The quadrupole moment Θ_zz of iodine monochloride from density matrices under an energy cap

Iodine monochloride, ICl, has a bond of 2.35 Å, with z pointing from I to Cl. Ĥ is the Coulomb Hamiltonian of 10 electrons (32 more are frozen) in 8 orbitals: 9σ² 4π⁴ 5π⁴ of Hartree–Fock (RHF) in def2-TZVP (whose core potential replaces a further 28 electrons, not counted in the labels), and the span of their 3 most occupied MP2 natural virtuals. Its rounded integrals define a finite-basis problem, not the continuum one. Energies are in mEh, with totals counted from E(RHF) = −756.165 Eh. The Fock levels are 9σ −527, 4π −507, 5π −389, 10σ 73 and 6π 464. Percentages are uncertified weights of vectors in excitations i → a of the RHF determinant (only the largest are listed).

ψ is the lowest of 326 ¹A₁ states (in C₂v), and A is the quadrupole moment Θ_zz, ½Σq(3z² − r²) over all charges q, about the centre of nuclear charge (in ea₀²). Operators are projected on these states. Enclose ⟨A⟩ in ψ by semidefinite programs over the 337 elements of the one- and two-electron density matrices, given the electron number N, the spin S and an upper bound U on the energy. Bounds are rounded outwards. Widths are taken from the printed bounds; other table entries, intermediate steps and diagnostics use unrounded values.

The one-electron matrix of A has the rounded eigenvalues −13.78 (×2), −12.7, −4.47, −3.76 (×2), 0.37 (×2), and the nuclei and frozen electrons add 62.42. Filling the unrounded ones from either end with 5 pairs gives A₋ = −34.6 ≤ A ≤ A₊ = 40. Shell by shell, RHF gives 62.424 (nuclei and frozen electrons) − 2×9.531 (9σ) − 4×7.737 (4π) − 4×2.416 (5π) ≈ 2.75. Every state has ⟨O†O⟩ ≥ 0 for O ~ aa (D), a†a† (Q) and a†a (G), and ⟨O†O + OO†⟩ ≥ 0 for aaa (T1) and a†aa (T2). For O ~ a†a that keep its spin and spatial symmetry, the eigenstate ψ also obeys 7 Brillouin equations ⟨[Ĥ, O]⟩ = 0 (B) and, being the lowest, stability, ⟨[O†, [Ĥ, O]]⟩ ≥ 0 (St). So ⟨A⟩ lies between the extremes of A over all density matrices that pass these tests and have ⟨Ĥ⟩ ≤ U; no gap is needed. With U = −45.36, from full CI, verified dual solutions give these intervals, whose widths are in units of 0.395, the distance from RHF's 2.750 to the uncertified true 3.145:
conditions | largest block | seconds | energy ≥ | ⟨A⟩ | width
D and occupations ≤ 2 | 15 | 0.20 | −4227 | [−34.0, 35.0] | 170
DQ | 15 | 0.18 | −213 | [−4.7, 13.7] | 47
DQG | 22 | 0.34 | −51.7 | [1.3, 5.0] | 9.4
DQG + B | 22 | 0.41 | −51.7 | [2.77, 3.43] | 1.7
DQG + T1 + T2 | 144 | 8.1 | −45.52 | [2.85, 3.44] | 1.5
DQG + T1 + T2 + B | 144 | 8.3 | −45.52 | [3.102, 3.186] | 0.21

B removes 82% of the DQG width. It cannot raise the energy bound, since the relaxed set is closed under orbital rotations. T1 and T2 take the distance from that bound to U from 6.34 to 0.16, for which a square-root law predicts a width of 3.7×√(0.16/6.34) ≈ 0.59; it is 0.59. Keeping occupations between 0 and 2, DQG + B gives [2.71, 3.51] without D, [2.0, 3.7] without Q and [−1.5, 8.1] without G.

On states of this N and S, with the squares O†O sorted by O's spin, the DQG certificates read, with rounded multipliers, A − 1.3 ⪰ 0.143(U − Ĥ) + squares, whose mean in ψ includes 65% from singlet G, 14% from triplet G and 13% from singlet Q; and 5.0 − A ⪰ 0.144(U − Ĥ) + squares, whose mean in ψ includes 68% from singlet G, 15% from triplet G and 9.0% from singlet Q. DQG's extreme one-electron density matrices (uncertified) differ most in:
element | of A | at the minimum | in ψ | at the maximum
4π–6π | 4.76 | −0.048 | 0.014 | 0.079
9σ–10σ | 4 | −0.050 | 0.013 | 0.074
5π–6π | 1.41 | −0.022 | −0.012 | −0.003
9σ | −9.53 | 1.955 | 1.954 | 1.947
The minimum has |⟨[Ĥ, O]⟩| = 130 for the rotation of 4π into 6π, and a violated doublet T2 condition, led by a†(6π) a(6π) a(9σ). The maximum has |⟨[Ĥ, O]⟩| = 130 for the rotation of 4π into 6π, and a violated doublet T2 condition, led by a†(6π) a(6π) a(9σ).

Looser caps give these intervals, beside the extremes over genuine states under the same cap:
cap U | all ¹A₁ states (uncertified) | DQG | DQG + B | DQG + B + St
none | – | [−34.6, 40.0] | [−30.1, 32.5] | [−15.8, 13.2]
0 (RHF) | [−1.7, 8.0] | [−2.0, 8.4] | [1.5, 4.1] | [1.5, 4.1]
−43.9 (CISD) | [2.3, 4.0] | [1.1, 5.2] | [2.72, 3.46] | [2.72, 3.46]
−45.36 (full CI) | [3.103, 3.187] | [1.3, 5.0] | [2.77, 3.43] | [2.77, 3.43]

Under the RHF and CISD caps, DQG + B gives a narrower interval than perfect knowledge of which density matrices belong to states would. With no cap, B and St leave 39% of DQG's interval, and B alone 84%. The RHF value, 2.74996, is first excluded by DQG + B, and DQG + T1 + T2 + B proves that correlation in this space raises ⟨A⟩ by 0.352 to 0.437 ea₀². ⟨A⟩ is positive, as DQG is the first to prove.